Slowest relaxation of a stirred mixture of 4 species

N particles react by
A + B ⇌ 2C, k = 4 forward, 6 back
A + B ⇌ C + D, k = 2 forward, 3 back
A + C ⇌ B + D, k = 3 forward, 2 back
B + C ⇌ B + D, k = 2 forward, 2 back
B + C ⇌ 2C, k = 4 forward, 6 back
at rates k·nn′/N, or k·n(n − 1)/N for like reactants. Bound the master equation's least nonzero decay rate Δ, over all compositions, as N → ∞.

All bounds are rounded outwards (lower ones down, upper ones up). The percentage width comes from the printed bounds.

Write dp/dt = −Hp/N. Detailed balance holds at A:B:C:D = 2:3:2:2, so H is similar to a sum of positive terms hᵢⱼ, one for each pair of particles. Two particles: H = [[6,0,0,0,−12,−3], [0,3,0,−2,0,0], [0,0,6,−2,−12,0], [0,−3,−2,4,0,0], [−4,0,−4,0,24,0], [−2,0,0,0,0,3]] on AB,AC,BC,BD,CC,CD; and H = 0 on any other pair. So a pair term has norm at most 28.337.

Upper bounds. The fractions obey a′ = −6ab − 3ac + 2bd + 6c² + 3cd, b′ = −6ab + 3ac − 4bc − 2bd + 12c² + 3cd, c′ = 10ab − 3ac + 2bc + 4bd − 18c² − 3cd, d′ = 2ab + 3ac + 2bc − 4bd − 3cd. Near an equilibrium, linear observables are eigenfunctions up to an error of order 1/√N, so each nonzero eigenvalue x of the linearized dynamics is at least Δ. Among the species present, its matrix is minus the Jacobian. For absent species it is instead minus the rate matrix of one such particle in that background, which counts as lost when a reaction leaves two of them. For example, by composition A:B:C:D,
1:0:0:0 has [[0,0,0,0], [0,6,0,0], [0,0,3,0], [0,0,0,0]], x²(x − 3)(x − 6) = 0, so Δ ≤ 3.
0:1:0:0 has [[6,0,0,0], [0,0,0,0], [0,0,6,−2], [0,0,−2,4]], x(x − 6)(x² − 10x + 20) = 0, so Δ ≤ 5 − √5 ≤ 2.764.
0:0:0:1 has [[0,0,0,0], [0,4,0,0], [0,0,3,0], [0,0,0,0]], x²(x − 3)(x − 4) = 0, so Δ ≤ 3.
1:0:0:1 has [[0,0,0,0], [0,5,−3,0], [0,−2,3,0], [0,0,0,0]], x²(x² − 8x + 9) = 0, so Δ ≤ 4 − √7 ≤ 1.355.
2:3:2:2 has [[24,8,−24,−12], [12,24,−48,0], [−24,−32,78,−6], [−12,0,−6,18]]/9, x(27x³ − 432x² + 1400x − 864) = 0, so Δ ≤ 0.8088.

Lower bounds. H² sums products of pair terms that coincide (≥ 0), share one particle (T) or are disjoint (R ≥ 0). If T + tR ≥ κH for n particles and some fixed t, averaging over the n-subsets of N particles gives T + tR(n − 3)/(N − 3) ≥ κH(N − 2)/(n − 2). For large N the left side is at most H², so Δ ≥ κ/(n − 2).

Lower bounds on Δ as n grows. Knabe's version uses only the n-particle gap ε and the pair term's norm, and the other columns are κ/(n − 2):
n | largest matrix | gap ε of H ≥ | Knabe (ε − 28.337)/(n − 2) | t = 0 | t = 1 | t = 100 | seconds
3 | 15 | 2.036 | none | fails (≈ −3.2) | fails (≈ −3.2) | fails (≈ −3.2) | 0.01
4 | 29 | 2.788 | none | fails (≈ −1.9) | fails (≈ −1.8) | fails (≈ −1.1) | 0.02
5 | 49 | 3.173 | none | fails (≈ −1.3) | fails (≈ −1.1) | fails (≈ −0.19) | 0.02
7 | 111 | 4.183 | none | fails (≈ −0.74) | fails (≈ −0.30) | 0.539 | 0.06
10 | 274 | 6.155 | none | fails (≈ −0.31) | 0.194 | 0.759 | 0.4

So 0.759 ≤ Δ ≤ 0.8088, a width of 6.2% of the upper bound. A worst state (uncertified) at n = 10, t = 100 has mean composition 24:33:19:24%, against 22:33:22:22% (100% in all before rounding) for the best equilibrium above.